Order of two Bloch levels at Γ in a simple cubic lattice with space group Pn3̄n

A particle in the infinite continuum has H = −∇² + V, with

V = 0.4 C₁ − 0.2 C₂ + 0.3 C₃
C₁ = cos(x + y) − cos(x − y) + cyclic
C₂ = cos(2x + 2y) + cos(2x − 2y) + cyclic
C₃ = sin 4x sin 2y cos z − sin 4x cos y sin 2z + cyclic

Lengths are in units of a/2π and energies of (2πħ/a)²/2m, for a cube of side a. Reciprocal vectors G = (h, j, l) have integer entries, and |G|² = h² + j² + l².

At Bloch vector k = (0, 0, 0), sector A is even under (x, y, z) → (x + π, −y, z + π), and odd under (−z, y + π, −x) and (−x, y + π, z + π). Sector B is odd under (−x, y + π, z + π), (−y, −x, z + π) and (x + π, z + π, y + π). Bound their lowest levels, E_A and E_B, and Δ = E_B − E_A. “+ cyclic” adds the two images, under x → y → z → x, of all the terms before it in its sum.

Bounds are rounded outwards (lower ones down, upper ones up), and each term in a sum's upper bound is rounded up. Percentages and bounds on Δ come from the printed numbers.

Term by term V ≥ −(0.4×6 + 0.2×6 + 0.3×6) = −5.4, and subdividing the cell proves V ≥ v = −3.61.

Sector A has symmetrized waves of kinetic energy 1, 3, 5, …, of which twelve are needed.

function | kinetic energy t | mean square
f₁ = cos y | 1 | 1/2
f₂ = sin x cos y sin z | 3 | 1/8
f₃ = cos 2x cos y + cos y cos 2z | 5 | 1/2
f₄ = sin x sin 2y + sin 2y sin z | 5 | 1/2
f₅ = cos 2x cos y cos 2z | 9 | 1/8
f₆ = cos 2x cos 3y + cos 3y cos 2z | 13 | 1/2
f₇ = sin 2x sin 3y cos z − cos x sin 3y sin 2z | 14 | 1/4
f₈ = sin 4x sin y cos z − cos x sin y sin 4z | 18 | 1/4
f₉ = sin 4x sin 2z − sin 2x sin 4z | 20 | 1/2
f₁₀ = sin 4x cos 2y sin 2z − sin 2x cos 2y sin 4z | 24 | 1/4
f₁₁ = sin 4x sin 3y cos z − cos x sin 3y sin 4z | 26 | 1/4
f₁₂ = sin 2x sin 5y cos z − cos x sin 5y sin 2z | 30 | 1/4

C₁f₁ = −2 f₂ − f₄
C₂f₁ = f₃ + 2 f₅ + f₆
C₃f₁ = −(1/2) f₇ + (1/2) f₈ − (1/2) f₉ − (1/2) f₁₀ + (1/2) f₁₁ − (1/2) f₁₂
Vf₁ = −0.8 f₂ − 0.2 f₃ − 0.4 f₄ − 0.4 f₅ − 0.2 f₆ − 0.15 f₇ + 0.15 f₈ − 0.15 f₉ − 0.15 f₁₀ + 0.15 f₁₁ − 0.15 f₁₂

So f₁ has energy θ = 1, and squared couplings (after normalization) w₂ = 0.8²/4 = 0.16, w₃ = 0.2² = 0.04, w₄ = 0.4² = 0.16, w₅ = 0.4²/4 = 0.04, w₆ = 0.2² = 0.04, w₇ = 0.15²/2 = 0.01125, w₈ = 0.15²/2 = 0.01125, w₉ = 0.15² = 0.0225, w₁₀ = 0.15²/2 = 0.01125, w₁₁ = 0.15²/2 = 0.01125 and w₁₂ = 0.15²/2 = 0.01125. W = V − v is nonnegative with mean 3.61 in f₁, so Cauchy–Schwarz gives W ≥ |Wf₁⟩⟨Wf₁|/⟨f₁, Wf₁⟩ (Aronszajn). This rank-one term lifts the lowest level of −∇² + v from −2.61 to at least E, for any E between that and the next level, −0.61, at which Σ w/(t + v − E) ≤ 3.61²/(E + 2.61) − 3.61. At E = −0.67 the left side is 0.16/0.06 + 0.2/2.06 + 0.04/6.06 + 0.04/10.06 + 0.01125/11.06 + 0.01125/15.06 + 0.0225/17.06 + 0.01125/21.06 + 0.01125/23.06 + 0.01125/27.06 ≤ 2.667 + 0.098 + 0.007 + 0.004 + 0.002 + 0.001 + 0.002 + 0.001 + 0.001 + 0.001 = 2.784 and the right is at least 3.107, so E_A ≥ −0.67. V averages 0.1 in f₂, so f₁ + u f₂ has energy (1 − 0.4 u + 0.775 u²)/(1 + 0.25 u²), and u = 0.37 gives E_A ≤ 0.93.

Sector B starts at t = 1, 3, 5, …, of which eight are needed.

function | t | mean square
g₁ = sin x + sin y + sin z | 1 | 3/2
g₂ = sin x sin y sin z | 3 | 1/8
g₃ = cos 2x sin y + cos 2x sin z + cyclic | 5 | 3/2
g₄ = cos 2x cos 2y sin z + cyclic | 9 | 3/8
g₅ = sin 3x cos 2y + sin 3x cos 2z + cyclic | 13 | 3/2
g₆ = cos 3x sin 2y cos z − cos 3x cos y sin 2z + cyclic | 14 | 3/4
g₇ = sin 4x cos 3y cos z − sin 4x cos y cos 3z + cyclic | 26 | 3/4
g₈ = cos 5x sin 2y cos z − cos 5x cos y sin 2z + cyclic | 30 | 3/4

C₁g₁ = −2 g₁ − 6 g₂ + g₃
C₂g₁ = −g₃ + 2 g₄ + g₅
C₃g₁ = (1/2) g₆ − (1/2) g₇ − (1/2) g₈
Vg₁ = −0.8 g₁ − 2.4 g₂ + 0.6 g₃ − 0.4 g₄ − 0.2 g₅ + 0.15 g₆ − 0.15 g₇ − 0.15 g₈

Here θ = 1 − 0.8 = 0.2, and w₂ = 2.4²/12 = 0.48, w₃ = 0.6² = 0.36, w₄ = 0.4²/4 = 0.04, w₅ = 0.2² = 0.04, w₆ = 0.15²/2 = 0.01125, w₇ = 0.15²/2 = 0.01125 and w₈ = 0.15²/2 = 0.01125. Now W has mean 2.81, and E = −0.91 lies between −2.61 and −0.61. The sum is 0.48/0.3 + 0.36/2.3 + 0.04/6.3 + 0.04/10.3 + 0.01125/11.3 + 0.01125/23.3 + 0.01125/27.3 ≤ 1.600 + 0.157 + 0.007 + 0.004 + 0.001 + 0.001 + 0.001 = 1.771, against 2.81²/1.7 − 2.81 ≥ 1.834, so E_B ≥ −0.91. V averages −0.3 in g₂, so g₁ + u g₂ has energy (0.2 − 0.4 u + 0.225 u²)/(1 + (1/12) u²), and u = 0.9 gives E_B ≤ 0.03.

So far −1.84 ≤ Δ ≤ 0.7, which leaves the order open. Now let P project on a sector's n functions of least kinetic energy, listed above or not. Ritz's upper bound ignores the rest. Schur's lower bound keeps the couplings to them, but lowers V to −3.61 among them. Aronszajn's lowers W = V + 3.61 ≥ 0 to WP(PWP)⁻¹PW, and also bounds the second level, which Temple's inequality needs.

sector | n | Ritz (upper) | Schur | Aronszajn | Temple | (upper − best lower)/splitting | time
A | 1 | 1.00 | −0.72 | −0.67 | no bound | 169% | 10 ms
A | 4 | 0.866 | 0.838 | 0.839 | 0.738 | 2.7% | 11 ms
A | 9 | 0.857 | 0.844 | 0.844 | 0.793 | 1.3% | 15 ms
A | 20 | 0.8505 | 0.8470 | 0.8471 | 0.8219 | 0.34% | 16 ms
A | 44 | 0.84803 | 0.84765 | 0.84765 | 0.84341 | 0.038% | 18 ms
A | 97 | 0.84770519 | 0.84770462 | 0.84770462 | 0.84769055 | 5.8×10⁻⁵% | 49 ms
B | 1 | 0.20 | −1.06 | −0.91 | −6.24 | 112% | 4 ms
B | 3 | −0.113 | −0.155 | −0.152 | −0.209 | 3.9% | 4 ms
B | 7 | −0.1416 | −0.1434 | −0.1434 | −0.1516 | 0.18% | 4 ms
B | 17 | −0.14291 | −0.14309 | −0.14309 | −0.14463 | 0.018% | 6 ms
B | 38 | −0.14306743 | −0.14306755 | −0.14306755 | −0.14306971 | 1.2×10⁻⁵% | 9 ms

Hence −0.99077274 ≤ Δ ≤ −0.99077205, and B is lower. Among all the levels at this k (uncertified), E_A is shared by bands 3 to 5 and E_B is band 2.

First-order perturbation theory gives Δ = −0.8. Second order gives 1 − 0.16/2 − 0.2/4 − 0.04/8 − 0.04/12 − 0.01125/13 − 0.01125/17 − 0.0225/19 − 0.01125/23 − 0.01125/25 − 0.01125/29 ≈ 0.8576 for A, which is provably too high, by about 1.0% of |Δ|. For B it gives 0.2 − 0.48/2 − 0.36/4 − 0.04/8 − 0.04/12 − 0.01125/13 − 0.01125/25 − 0.01125/29 ≈ −0.1400, which is provably too high, by about 0.31% of |Δ|.

Against E_B ≈ −0.143068, at n = 7 the Ritz value, −0.141659, is 0.001409 too high and the Schur bound, −0.143349, is 0.000281 too low. The omitted part of the state has mean kinetic energy 19 and mean potential −0.7 (uncertified), where the bound assumes −3.61. Giving every omitted function the least of their kinetic energies, 14, makes the Schur bound −0.144286, which multiplies its error by 4.3. Using the floor −5.4 instead makes the Schur bound −0.143583, which multiplies its error by 1.8.